Magnetization steps of spins 1/2 on a polyhedron of 16 triangles and 6 quadrilaterals

All 16 sites have spin s = 1/2. H = Σ J Sᵢ·Sⱼ over 36 bonds:
J = 1 on the path 1–2–…–16, 1–3, 1–4, 1–15, 2–8, 2–15, 3–8, 4–6, 4–13, 4–16, 5–7, 5–12, 6–8, 7–12, 8–10, 9–11, 9–12, 10–15, 11–15, 12–14, 13–16, 14–16
Bound the lowest energy E(S) of each total spin. With M the total Sᶻ, which M are provably the ground state's in H − hM?

Bounds on E(S) are rounded outwards (lower ones down, upper ones up). Gaps, steps and percentages come from the printed numbers.

The polarized state has E(8) = 36×0.25 = 9. A magnon Σ uᵢS⁻ᵢ lowers this by ε if εuᵢ = Σⱼ J sⱼ(uᵢ − uⱼ). Here Σⱼ J sⱼ is 2 on {1,2,3,5,6,7,9,10,11,13,14,16} and 3 on {4,8,12,15}, which leads to ε(ε − 2)³(ε − 5/2)⁵(ε − 4)(ε² − (9/2)ε + 3)³ = 0. The largest ε is 4. Magnons are bosons whose hard cores and SᶻSᶻ repulsion (J > 0) only raise the energy, so E(8 − k) ≥ 9 − 4k, and ε is the saturation field. A mode with this ε has u = 1 on {1,2,3,5,6,7,9,10,11,13,14,16} and −3 on {4,8,12,15}.

For S = 4, split H − 2.25M into solvable pieces and their symmetry images, whose minima add up to a lower bound. S(A) sums the spins on the sites A, and a ⊗ b → c gives the sizes of two spins and of their sum. M′ is a piece's own M:
  0.5 S₄·S(1,3,5,6,13,16) is least at 1/2 ⊗ 3 → 5/2: 0.5×(−2) = −1 [4 images]
  0.25 S(1,2,3)² − 0.75M′ is least at spin 1/2: 0.25×0.75 − 0.75×(1/2) = −0.1875; likewise S(5,6,7)², S(9,10,11)² and S(13,14,16)²
  0.25 S(1,2,15)² − 0.75M′ is least at spin 1/2: 0.25×0.75 − 0.75×(1/2) = −0.1875 [12 images]
Bonds in several pieces get their full J: 2×0.5 = 1 on 1–2, 1–4 (and bonds equivalent by symmetry). The pieces' fields total 3×0.75 = 2.25 on every site. Subtract the squares' s(s+1) terms, 9. The sum is −4×1 − 4×0.1875 − 12×0.1875 − 9 = −16, so at M = S, E(S) ≥ −16 + 2.25S.

A moment bound minimizes ⟨H⟩ requiring only ⟨O†O⟩ ≥ 0 for spin polynomials O of a given degree (at degree 3, scalars and vectors on connected sites), and that S² acts as S(S+1) in the moments used. From degree 2 it also uses two facts about a sector's lowest state: ⟨[H, Sᵢ·Sⱼ×Sₖ]⟩ = 0, and ⟨[O, [H, O]]⟩ ≥ 0 for O = Σ c Sᵢ·Sⱼ. At S = 4 the sizes are 9 (<0.1 s), 269 (0.4 s) and 1728 (5 s) moments. Certified bounds on E(S), with the pieces retuned for each S:
S | multiplets | magnons ≥ | pieces ≥ | degree 1 ≥ | degree 2 ≥ | degree 3 ≥ | trial ≤
7 | 15 | 5.000 | 4.764 | −7.001 | 4.964 | 4.999 | 5.000
6 | 104 | 1.000 | 0.529 | −9.624 | 1.062 | 1.197 | 1.206
5 | 440 | −3.000 | −3.706 | −10.847 | −2.405 | −2.294 | −2.265
4 | 1260 | −7.000 | −7.000 | −11.828 | −5.196 | −5.151 | −5.130
3 | 2548 | −11.000 | −9.000 | −12.573 | −6.404 | −6.124 | −5.884
2 | 3640 | −15.000 | −9.000 | −13.088 | −7.302 | −6.989 | −6.603
1 | 3432 | −19.000 | −9.000 | −13.384 | −7.888 | −7.591 | −7.261
0 | 1430 | −23.000 | −9.000 | −13.492 | −8.075 | −7.808 | −7.654

Relative to the spectrum's width, about 9 + 7.654 = 16.654, the worst gaps to the trial energies are 92% for magnons (at S = 0), 19% for pieces (at S = 3), 72% for degree 1 (at S = 7), 4.2% for degree 2 (at S = 2) and 2.3% for degree 3 (at S = 2).

M = S is lowest wherever its trial energy − hS is below the lower bound − hS′ of every other spin S′. That proves these steps below saturation:
  M = 0 between h = 0 and −7.591 + 7.654 = 0.063
  M = 4 between h = −5.13 + 6.124 = 0.994 and −2.294 + 5.13 = 2.836
  M = 5 between h = −2.265 + 5.151 = 2.886 and 1.197 + 2.265 = 3.462
  M = 6 between h = 1.206 + 2.294 = 3.5 and 5 − 1.206 = 3.794
  M = 7 between h = 5 − 1.197 = 3.803 and 9 − 5 = 4
The widest of these, at 1/2 of the full M, spans 46% of the saturation field. The table leaves M = 1, 2 and 3 undecided.